Nine protons in the 0h11/2 shell with a Gaussian force: bounds on the lowest I = 9/2 level

Nine protons occupy one j = 11/2 orbit, a finite basis of 12 states, as in the simplest model of ¹⁵⁵Ta on a ¹⁴⁶Gd core. In MeV,
H = −2 n₀ − 1.66 n₂ − 1.21 n₄ − 0.92 n₆ − 0.82 n₈ − 0.98 n₁₀,
where n_J counts the pairs of angular momentum J = 0, 2, …, 10. The pair energies come, scaled and rounded, from an attraction ∝ exp(−r²/μ²) that is the same in all partial waves, with μ = 1.5 in units of the oscillator length. Bound E, the lowest of the two levels with total spin I = 9/2.

Bounds are rounded outwards (lower ones down, upper ones up), and the certificate's collected terms down. Gaps and percentages come from the printed numbers.

⟨H⟩ depends only on the mean n_J ≥ 0, so minimizing it under any conditions that every state obeys bounds E from below. There are 9·8/2 = 36 pairs, so E ≥ 36·(−2) = −72. Written as a sum over pairs, I² fixes X = 6 n₂ + 20 n₄ + 42 n₆ + 72 n₈ + 110 n₁₀ at I(I + 1) + 9·7·j(j + 1) = 99/4 + 9009/4 = 2277. These sum rules give −50.886, at n₀ = 153/10 and n₁₀ = 207/10.

The square of the rank-k multipole operator (k = 2, …, 11) can't be negative. Recoupled into pairs, it is G_k = 9 + 2 Σ R_k(J) n_J ≥ 0, with R_k(J) = −12{11/2 11/2 J; 11/2 11/2 k} (a 6j symbol). The three holes form pairs too. In a channel of w = 2J + 1 states, reordering the operators counts h_J = n_J + w(1 − 2·9/12) ≥ 0 of them, so n₀ ≥ 1/2, n₂ ≥ 5/2, n₄ ≥ 9/2, n₆ ≥ 13/2, n₈ ≥ 17/2 and n₁₀ ≥ 21/2. With v particles unpaired (the seniority), the quasi-spin Casimir gives n₀ = (9 − v)(5 − v)/24. Only v = 3 occurs here, so n₀ = 1/2.

Of these 17 inequalities the minimum violates ten. Each step imposes the violated one that raises the bound most. Only the closest runners-up are named, and bounds come from the unrounded minima.
1. G₃ = 9 − (6006 n₀ + 3198 n₂ − 1058 n₄ − 2730 n₆ + 294 n₈ + 2574 n₁₀)/3003 is −39.3 there. Imposing G₃ ≥ 0 gives E ≥ −39.899, at n₀ = 153/28, n₆ = 891/56 and n₁₀ = 117/8. In its place, G₁₁ (which was −22) would give −40.745, G₅ (which was −35) would give −44.633 and n₆ ≥ 13/2 would give −46.398.
2. Imposing n₈ ≥ 17/2 gives E ≥ −38.284, at n₀ ≈ 4.98, n₆ ≈ 11.94, n₈ = 17/2 and n₁₀ ≈ 10.58. In its place, n₂ ≥ 5/2 would give −39.798, n₀ ≤ 1/2 would give −39.800 and G₉ (which was −14) would give −39.827.
3. Imposing n₀ ≤ 1/2 gives E ≥ −38.169, at n₀ = 1/2, n₂ ≈ 0.973, n₄ ≈ 13.38, n₈ = 17/2 and n₁₀ ≈ 12.65. In its place, n₂ ≥ 5/2 would give −38.182.
4. Imposing n₆ ≥ 13/2 gives E ≥ −38.079, at n₀ = 1/2, n₂ ≈ 4.42, n₄ ≈ 4.48, n₆ = 13/2, n₈ = 17/2 and n₁₀ ≈ 11.60. In its place, G₄ (which was −6.4) would give −38.107.
5. Imposing n₄ ≥ 9/2 gives E ≥ −38.070, at n₀ = 1/2, n₂ = 229/52, n₄ = 9/2, n₆ = 13/2, n₈ = 17/2 and n₁₀ = 603/52.
Now all 17 hold, and G₃ is no longer tight. For a certificate, subtract the conditions with rounded multipliers, collect terms, and give all 36 pairs the lowest coefficient:
H ≥ H − 0.4085 h₈ − 0.3008 (1/2 − n₀) − 0.5046 h₆ − 0.3585 h₄ − 0.006538 (X − 2277)
≥ 23.10202 − 1.69920 n₀ − 1.69923 n₂ − 1.69926 n₄ − 1.69920 n₆ − 1.69924 n₈ − 1.69918 n₁₀
≥ 23.10202 − 36·1.69926 ≥ −38.072. The unrounded certificate, which isn't printed, proves the stronger −38.070.
Leaving out one group at a time, the linear program falls to −38.519 without the hole pairs and to −38.154 without seniority, and can spare the even-rank G_k or the odd-rank G_k.

Trial states in this sector bound E from above. One of greatest G₂, with n_J ≈ 0.50, 3.85, 5.11, 6.54, 8.50, 11.50, gives E ≤ −37.829. The best I = 9/2 vector in 12 determinants (9 ms), with n_J ≈ 0.50, 3.87, 5.05, 6.57, 8.50, 11.49, gives E ≤ −37.832. The best vector's excess of 0.240 MeV over −38.072 comes from the certificate's terms (multiplier times value in the unrounded state), led by 0.3585·0.554 for h₄ (83%) and 0.5046·0.0747 for h₆ (16%).

For O of the form a†a†a† (T1) or a†a†a (T2), the three-body terms of O†O + OO† ≥ 0 cancel, which leaves 28 matrix conditions on the n_J, of size ≤ 6. Step 5 violates six, above all T2 at rank 5/2. That one implies −105 n₀ − 100 n₂ + 147 n₄ + 68 n₆ + 13 n₈ − 67 n₁₀ ≥ 0, where step 5 has −56, and this cut alone gives −37.988. With all 28, a minimum (uncertified) has n_J ≈ 0.50, 4.02, 4.95, 6.50, 8.50, 11.54.
conditions | E ≥ | gap | time
sum rules | −50.886 | 1417% | <1 ms
linear program | −38.070 | 26% | 1 ms
+ T1 | −38.070 | 26% | 20 ms
+ T2 | −37.911 | 8.6% | 40 ms
Gaps to the upper bound are shares of the 0.921 MeV of binding below −36.911, the mean energy of all states. So −37.911 ≤ E ≤ −37.832 MeV, with the lower bound from the T2 row, whose own certificate isn't printed.

Adding ⟨H⟩ ≤ −37.83 and extremizing each n_J encloses its mean in the true lowest state.
J | linear program | + T1, T2
0 | 0.50 to 0.50 | 0.50 to 0.50
2 | 3.82 to 4.41 | 3.82 to 4.09
4 | 4.50 to 5.17 | 4.58 to 5.17
6 | 6.50 to 6.98 | 6.50 to 6.92
8 | 8.50 to 9.09 | 8.50 to 8.84
10 | 11.22 to 11.60 | 11.34 to 11.54
An average state has n₂ = 30/11, so the lowest one has at least 1.4 times as many J = 2 pairs.